Two-photon Rabi model: can a converged truncation be trusted?

A doublet (σz = ±1, σ₊ = σ₋† = |↑⟩⟨↓|) couples to an untruncated oscillator a. In units of a's quantum,
H = a†a + 4σz + 0.48(a² + a†²)(σ₊ + σ₋).
Among the states that H connects to |0,↓⟩ (no quanta), the lowest level seems to settle when a few are kept. Is that plateau the sector's ground energy?

Bounds are rounded outwards (lower ones down, upper ones up). Gaps and percentages come from the printed numbers, and the percentage for the plateau is rounded up.

a²σ₊ annihilates |0,↓⟩, and a†²σ₊ and a†²σ₋ alternately generate |0,↓⟩, |2,↑⟩, |4,↓⟩, |6,↑⟩, |8,↓⟩, …. In this chain d(n) = ⟨n|H|n⟩ and β(n) = ⟨n−1|H|n⟩², counting sites from 0.
|4j,↓⟩: d(2j) = 4j − 4, β(2j) = 0.2304(4j)(4j−1).
|4j+2,↑⟩: d(2j+1) = (4j+2) + 4 = 4j + 6, β(2j+1) = 0.2304(4j+2)(4j+1).
Thus d = −4, 6, 0, 10, 4, 14, 8, 18, … and β = 0, 0.4608, 2.7648, 6.912, 12.9024, 20.736, 30.4128, 41.9328, ….

Cut after sites 1, 2, 3, 4, 6 and 8, the chain gives the upper bounds −4.04586959, −4.04919715, −4.04969496, −4.04977008, −4.04978781 and −4.04978867.

Further along, a flat wave of alternating sign has about this energy:
n | (d(n) + d(n+1))/2 | β(n+1) | β(n+2) | mean d minus both √β
2 | 5 | 6.912 | 12.9024 | −1.22
4 | 9 | 20.736 | 30.4128 | −1.07
10 | 21 | 106.4448 | 127.1808 | −0.595
20 | 41 | 396.7488 | 435.9168 | 0.203
40 | 81 | 1530.3168 | 1606.3488 | 1.80
100 | 201 | 9354.7008 | 9541.3248 | 6.60
200 | 401 | 37140.9408 | 37511.8848 | 14.6
400 | 801 | 148009.4208 | 148749.0048 | 30.6

For any weight q > 0, a link can lower the energy by at most qψ(n)² + (β/q)ψ(n−1)², by a completed square. So H ≥ diag R, with R(n) = d(n) − q(n) − β(n+1)/q(n+1) and q(0) = 0. The weights q(2j) = 0.64(4j) and q(2j+1) = 0.64(4j+2) give
R(2j) = 4j − 4 − 0.64(4j) − 0.36(4j+1) = −4.36,
R(2j+1) = 4j + 6 − 0.64(4j+2) − 0.36(4j+3) = 3.64.
So the lowest energy is E ≥ R(0) = −4.36.

Now keep up to 8 sites exact. For the tail, q(2j) = 0.48(4j) and q(2j+1) = 0.5(4j+2) give
R(2j) = 4j − 4 − 0.48(4j) − 0.4608(4j+1) = 0.2368j − 4.4608,
R(2j+1) = 4j + 6 − 0.5(4j+2) − 0.48(4j+3) = 0.08j + 3.56.
Beyond site 7, R(n) ≥ R(8) = −3.5136 ≥ x = −4.0498, so there the pivots of H − x, eliminated inwards by p(n) = d(n) − x − β(n+1)/p(n+1), are at least q(n). From q(8) = 7.68, rounding down:
p(7): 22.0498 − 55.296/7.68 → 14.8498
p(6): 12.0498 − 41.9328/14.8498 → 9.226
p(5): 18.0498 − 30.4128/9.226 → 14.75337
p(4): 8.0498 − 20.736/14.75337 → 6.64429
p(3): 14.0498 − 12.9024/6.64429 → 12.10792
p(2): 4.0498 − 6.912/12.10792 → 3.47893
p(1): 10.0498 − 2.7648/3.47893 → 9.25507
p(0): 0.0498 − 0.4608/9.25507 → 0.00001
All are positive, so E ≥ −4.0498. Each row below is a separate certificate, whose pivots keep more digits than the worked ones. With S = d(0) − E ≈ 0.0498:
last site kept | lower (pivots) | upper (chain cut there) | gap/S | time
1 | −4.23 (tail) | −4.04 | 3.8 | 3 ms
2 | −4.0544 | −4.0491 | 0.11 | 4 ms
3 | −4.04989 | −4.04969 | 0.0040 | 3 ms
4 | −4.04988 | −4.04977 | 0.0022 | 3 ms
6 | −4.0497923 | −4.0497878 | 9.0e-5 | 4 ms
7 | −4.04978898 | −4.04978851 | 9.4e-6 | 4 ms
(tail): set by the least R further out.

So the plateau is the lowest level, to within 0.0007% of S. The last trial state peaks on site 0, |0,↓⟩, with ⟨a†a⟩ ≈ 0.0161 and ⟨σz⟩ ≈ −0.989 (uncertified). The first bound is short by 623% of S.